A parabolic quantum dot with Dresselhaus coupling in a magnetic field

An electron in the continuum plane has H = ½π² + ½r² + 0.75(σ_xπ_x − σ_yπ_y), with π = p + 0.75(−y, x) for a field B = 1.5, Pauli matrices σ and ħ = m = e = 1. Enclose E, the lowest level with J = L_z − σ_z/2 = −1/2.

Bounds, including intermediate ones, are rounded outwards (lower ones down, upper ones up). Relative gaps and percentages come from the printed numbers.

The Fock–Darwin frequencies are Ω = √(1 + 0.5625) = 1.25 and Ω ± B/2 = 2 and 0.5. With n₊ and n₋ circular quanta, L_z = n₊ − n₋ and the energy is 1.25 + 2n₊ + ½n₋. The coupling raises n₊ while turning ↓ to ↑, with the squared element (0.75·2)²(n₊ + 1)/1.25 = 1.8(n₊ + 1), and raises n₋ while turning ↑ to ↓, with 0.1125(n₋ + 1). The sector is a chain with energies aᵢ and bonds bᵢ from i to i + 1:
i | n₊, n₋, spin | aᵢ | bᵢ²
0 | 0, 0, ↑ | 1.25 | 0.1125
1 | 0, 1, ↓ | 1.75 | 1.8
2 | 1, 1, ↑ | 3.75 | 0.225
3 | 1, 2, ↓ | 4.25 | 3.6
4 | 2, 2, ↑ | 6.25 | 0.3375
5 | 2, 3, ↓ | 6.75 | 5.4
6 | 3, 3, ↑ | 8.75 | 0.45
7 | 3, 4, ↓ | 9.25 | 7.2

Read as a gauge field, the coupling costs 0.5625, and the diamagnetic inequality gives H ≥ 1 − 0.5625 = 0.4375. Completing a square on each mode instead leaves 1.25 − 0.9 for ↓ and 1.25 − 0.225 for ↑, so H ≥ 0.35.

Cutting the chain gives upper bounds. For lower bounds, Cauchy–Schwarz trades each bond b of the tail for shifts −w and −b²/w of its two sites. If the tail then stays above ε, there are at most as many levels below ε as negative pivots dᵢ = aᵢ − ε − bᵢ²/dᵢ₊₁.

Keep 3 sites, with w alternating between 0.084 and 0.72 from b₂ on. Site 3 becomes 4.25 − 0.72 − 0.225/0.084 ≥ 0.8514, and site 4 becomes 6.25 − 0.084 − 3.6/0.72 ≥ 1.1660. Every two sites these rise by 1.2 and 0. At ε = 0.8392:
  d₂ = 2.9108 − 0.084 ≈ 2.8268
  d₁ = 0.9108 − 1.8/2.8268 ≈ 0.274038
  d₀ = 0.4108 − 0.1125/0.274038 ≈ 0.00027
With no negative pivots, E ≥ 0.8392. The plain cut at ε = 0.8490 has
  d₂ = 2.901
  d₁ = 0.901 − 1.8/2.901 ≈ 0.2805243
  d₀ = 0.401 − 0.1125/0.2805243 ≈ −0.000035
With one negative pivot, E ≤ 0.8490.

Keep 6 sites, with w alternating between 0.72 and 0.059 from b₅ on. Site 6 becomes 8.75 − 0.059 − 5.4/0.72 ≥ 1.1910000, and site 7 becomes 9.25 − 0.72 − 0.45/0.059 ≥ 0.9028813. Every two sites these rise by 0 and 0.59. At ε = 0.8395094:
  d₅ = 5.9104906 − 0.72 ≈ 5.1904906
  d₄ = 5.4104906 − 0.3375/5.1904906 ≈ 5.34546784
  d₃ = 3.4104906 − 3.6/5.34546784 ≈ 2.73702289
  d₂ = 2.9104906 − 0.225/2.73702289 ≈ 2.828284492
  d₁ = 0.9104906 − 1.8/2.828284492 ≈ 0.274062403
  d₀ = 0.4104906 − 0.1125/0.274062403 ≈ 0.00000015
With no negative pivots, E ≥ 0.8395094. The plain cut at ε = 0.8395130 has
  d₅ = 5.910487
  d₄ = 5.410487 − 0.3375/5.910487 ≈ 5.353385106
  d₃ = 3.410487 − 3.6/5.353385106 ≈ 2.738015297
  d₂ = 2.910487 − 0.225/2.738015297 ≈ 2.8283106877
  d₁ = 0.910487 − 1.8/2.8283106877 ≈ 0.2740646975
  d₀ = 0.410487 − 0.1125/0.2740646975 ≈ −0.000000016
With one negative pivot, E ≤ 0.8395130.

In exact arithmetic, with gaps relative to the oscillator energy 1.25:
sites | first w | lower | upper | relative gap | seconds
1 | 0.47 | 0.77 | 1.26 | 0.39 | 0.03
2 | 0.72 | 0.78 | 1.09 | 0.25 | 0.04
3 | 0.084 | 0.8392 | 0.8490 | 0.0078 | 0.04
4 | 0.72 | 0.8393 | 0.8415 | 0.0018 | 0.03
5 | 0.066 | 0.839509 | 0.839539 | 2.4e-5 | 0.04
6 | 0.72 | 0.8395094 | 0.8395130 | 2.9e-6 | 0.04
8 | 0.72 | 0.8395096315 | 0.8395096340 | 2.0e-9 | 0.04

The eigenstate's weights on sites 0 to 5 are about 0.3513, 0.5262, 0.1184, 0.0036, 4.5e-4 and 5.5e-6 (uncertified). They give ⟨σ_z⟩ ≈ −0.060. Second-order perturbation theory from site 0 gives 1.25 − 0.1125/0.5 ≈ 1.025, which is above the best upper bound by 15% of 1.25.

The lowest level at six values of J:
J | without the coupling | lower | upper
3/2 | 3.25 | 2.09401 | 2.09402
1/2 | 1.25 | 0.56746 | 0.56747
−1/2 | 1.25 | 0.83950 | 0.83951
−3/2 | 1.75 | 1.21374 | 1.21375
−5/2 | 2.25 | 1.61516 | 1.61517
−7/2 | 2.75 | 2.03112 | 2.03113
Of these, J = 1/2 is the lowest.